Temple's inequality for a Coulomb-plus-quadratic potential in three dimensions

(a) A particle in three dimensions has H = −∇² + V with V = r²/20 − 2/r (ħ²/2m = 1). E₀ is its lowest energy with angular momentum ℓ = 1. Enclose E₀ from the mean and variance of H in simple states, with a proved bound on the next level.
(b) As in (a), with V = r²/20 − 4/r.
(c) As in (a), with V = r²/20 − 16/r.

Bounds are rounded outwards (lower ones down, upper ones up), ρ is rounded down, and energy variances are rounded up. Gaps and percentages come from the rounded numbers as printed.

(a) Writing ψ = rYf(r), with Y a spherical harmonic, makes f a radial function in 5 dimensions, with ∇²f = f″ + 4f′/r and weight r⁴.

Let E₁ be the next level in this sector. The isotonic potential V₀ = 49r²/1024 − 455/(256r²) has levels eₙ = (7/32)(4n + 27/8). Since
  r²(V − V₀ + 23/40) = 11r⁴/5120 + 23r²/40 − 2r + 455/256 = (256/455)(r − 455/256)² + 11r⁴/5120 + 9r²/728 ≥ 0
min–max gives E₁ ≥ 413/256 − 23/40 = 1329/1280.

If E₁ ≥ ρ, then (H − E₀)(H − ρ) ≥ 0, so a state of mean energy η < ρ and variance σ² gives Temple's bounds η − σ²/(ρ − η) ≤ E₀ ≤ η. Take ρ = 31/30.

For f = φ = e^(−7r/8), (H + 49/64)f = (r²/20 + 3/(2r))φ. Averaging over the normalized φ², ⟨rⁿ⁺¹⟩/⟨rⁿ⟩ = 4(n + 5)/7, so ⟨1/r²⟩ = 49/192, ⟨1/r⟩ = 7/16, ⟨r⟩ = 20/7, ⟨r²⟩ = 480/49 and ⟨r⁴⟩ = 61440/343. Then
  (f, (H + 49/64)f) = ⟨r²/20 + 3/(2r)⟩ = 24/49 + 21/32 = 1797/1568
  ‖(H + 49/64)f‖² = ⟨r⁴/400 + 3r/20 + 9/(4r²)⟩ = 768/1715 + 3/7 + 147/256 = 636873/439040
so η = −49/64 + 1797/1568 = 1193/3136 and σ² = 636873/439040 − (1797/1568)² < 0.138. Thus E₀ ≥ 1193/3136 − 0.138/(31/30 − 1193/3136) > 0.1690.

For f = (1 + r + 3r²/4)φ with φ = e^(−3r/2), Hf = (3r⁴/80 + r³/20 − 131r²/80 + 21r/4 − 11/4)φ. Averaging over the normalized φ², ⟨rⁿ⁺¹⟩/⟨rⁿ⟩ = (n + 5)/3, so ⟨r⟩ = 5/3, ⟨r²⟩ = 10/3, ⟨r³⟩ = 70/9, ⟨r⁴⟩ = 560/27, ⟨r⁵⟩ = 560/9, ⟨r⁶⟩ = 5600/27, ⟨r⁷⟩ = 61600/81 and ⟨r⁸⟩ = 246400/81. Then
  ‖f‖² = ⟨9r⁴/16 + 3r³/2 + 5r²/2 + 2r + 1⟩ = 35/3 + 35/3 + 25/3 + 10/3 + 1 = 36
  (f, Hf) = ⟨9r⁶/320 + 3r⁵/40 − 73r⁴/64 + 47r³/20 + 31r²/20 + 5r/2 − 11/4⟩ = 35/6 + 14/3 − 2555/108 + 329/18 + 31/6 + 25/6 − 11/4 = 316/27
  ‖Hf‖² = ⟨9r⁸/6400 + 3r⁷/800 − 77r⁶/640 + 23r⁵/100 + 19201r⁴/6400 − 559r³/32 + 5851r²/160 − 231r/8 + 121/16⟩ = 77/18 + 77/27 − 2695/108 + 644/45 + 134407/2160 − 19565/144 + 5851/48 − 385/8 + 121/16 = 188/45
so η = (316/27)/36 = 79/243 and σ² = (188/45)/36 − (79/243)² < 0.0104. Thus E₀ ≥ 79/243 − 0.0104/(31/30 − 79/243) > 0.3104.

So 0.3104 ≤ E₀ ≤ 0.3252, a gap of 1.8% of the kinetic energy (0.834). Numerically (uncertified) E₀ ≈ 0.32133. On the same scale the lower bounds 0.1690 and 0.3104 miss it by 18% and 1.3%, and the upper bounds 0.3805 and 0.3252 by 7.1% and 0.46%. By Eckart's inequality the last state has a squared overlap of at least (ρ − η)/(ρ − E₀) ≥ (1721/2430)/(31/30 − 0.3104) ≥ 0.979 with the true one.

(b) The Coulomb potential V₀ = −6/r has levels eₙ = −9/(n + 2)². Since
  r(V − V₀ − 16/15) = r³/20 − 16r/15 + 2 = (r − 8/3)²(r/20 + 4/15) + 14/135 ≥ 0
min–max gives E₁ ≥ −1 + 16/15 = 1/15.

Take ρ = 1/15.

For f = φ = e^(−7r/6), (H + 49/36)f = (r²/20 + 2/(3r))φ. Averaging over the normalized φ², ⟨rⁿ⁺¹⟩/⟨rⁿ⟩ = 3(n + 5)/7, so ⟨1/r²⟩ = 49/108, ⟨1/r⟩ = 7/12, ⟨r⟩ = 15/7, ⟨r²⟩ = 270/49 and ⟨r⁴⟩ = 19440/343. Then
  (f, (H + 49/36)f) = ⟨r²/20 + 2/(3r)⟩ = 27/98 + 7/18 = 293/441
  ‖(H + 49/36)f‖² = ⟨r⁴/400 + r/15 + 4/(9r²)⟩ = 243/1715 + 1/7 + 49/243 = 202619/416745
so η = −49/36 + 293/441 = −1229/1764 and σ² = 202619/416745 − (293/441)² < 0.0448. Thus E₀ ≥ −1229/1764 − 0.0448/(1/15 + 1229/1764) > −0.7554.

For f = (1 + 3r/4)φ with φ = e^(−3r/2), (H + 1)f = (3r³/80 + r²/20 − 15r/16 + 5/2 − 1/r)φ. Averaging over the normalized φ², ⟨rⁿ⁺¹⟩/⟨rⁿ⟩ = (n + 5)/3, so ⟨1/r²⟩ = 3/4, ⟨1/r⟩ = 3/4, ⟨r⟩ = 5/3, ⟨r²⟩ = 10/3, ⟨r³⟩ = 70/9, ⟨r⁴⟩ = 560/27, ⟨r⁵⟩ = 560/9 and ⟨r⁶⟩ = 5600/27. Then
  ‖f‖² = ⟨9r²/16 + 3r/2 + 1⟩ = 15/8 + 5/2 + 1 = 43/8
  (f, (H + 1)f) = ⟨9r⁴/320 + 3r³/40 − 209r²/320 + 15r/16 + 7/4 − 1/r⟩ = 7/12 + 7/12 − 209/96 + 25/16 + 7/4 − 3/4 = 149/96
  ‖(H + 1)f‖² = ⟨9r⁶/6400 + 3r⁵/800 − 217r⁴/3200 + 3r³/32 + 1349r²/1280 − 383r/80 + 65/8 − 5/r + 1/r²⟩ = 7/24 + 7/30 − 1519/1080 + 35/48 + 1349/384 − 383/48 + 65/8 − 15/4 + 3/4 = 8753/17280
so η = −1 + (149/96)/(43/8) = −367/516 and σ² = (8753/17280)/(43/8) − (149/516)² < 0.0109. Thus E₀ ≥ −367/516 − 0.0109/(1/15 + 367/516) > −0.7253.

So −0.7253 ≤ E₀ ≤ −0.7112, a gap of 0.99% of the kinetic energy (1.43). Numerically (uncertified) E₀ ≈ −0.71384. On the same scale the lower bounds −0.7554 and −0.7253 miss it by 2.9% and 0.80%, and the upper bounds −0.6967 and −0.7112 by 1.2% and 0.18%. By Eckart's inequality the last state has a squared overlap of at least (ρ − η)/(ρ − E₀) ≥ (669/860)/(1/15 + 0.7253) ≥ 0.982 with the true one.

(c) The Coulomb potential V₀ = −16/r has levels eₙ = −64/(n + 2)². Since
  V − V₀ = r²/20 ≥ 0
min–max gives E₁ ≥ −64/9.

Take ρ = −64/9.

For f = φ = e^(−4r), (H + 16)f = (r²/20)φ. Averaging over the normalized φ², ⟨rⁿ⁺¹⟩/⟨rⁿ⟩ = (n + 5)/8, so ⟨r²⟩ = 15/32 and ⟨r⁴⟩ = 105/256. Then
  (f, (H + 16)f) = ⟨r²/20⟩ = 3/128
  ‖(H + 16)f‖² = ⟨r⁴/400⟩ = 21/20480
so η = −16 + 3/128 = −2045/128 and σ² = 21/20480 − (3/128)² = 39/81920. Thus E₀ ≥ −2045/128 − (39/81920)/(−64/9 + 2045/128) > −15.976617.

So −15.976617 ≤ E₀ ≤ −15.976562, a gap of 0.00034% of the kinetic energy (16.0). Numerically (uncertified) E₀ ≈ −15.9766125. On the same scale the lower bound misses it by under 0.0001%, and the upper by 0.00032%. By Eckart's inequality this state has a squared overlap of at least (ρ − η)/(ρ − E₀) ≥ (10213/1152)/(−64/9 + 15.976617) ≥ 0.9999938 with the true one.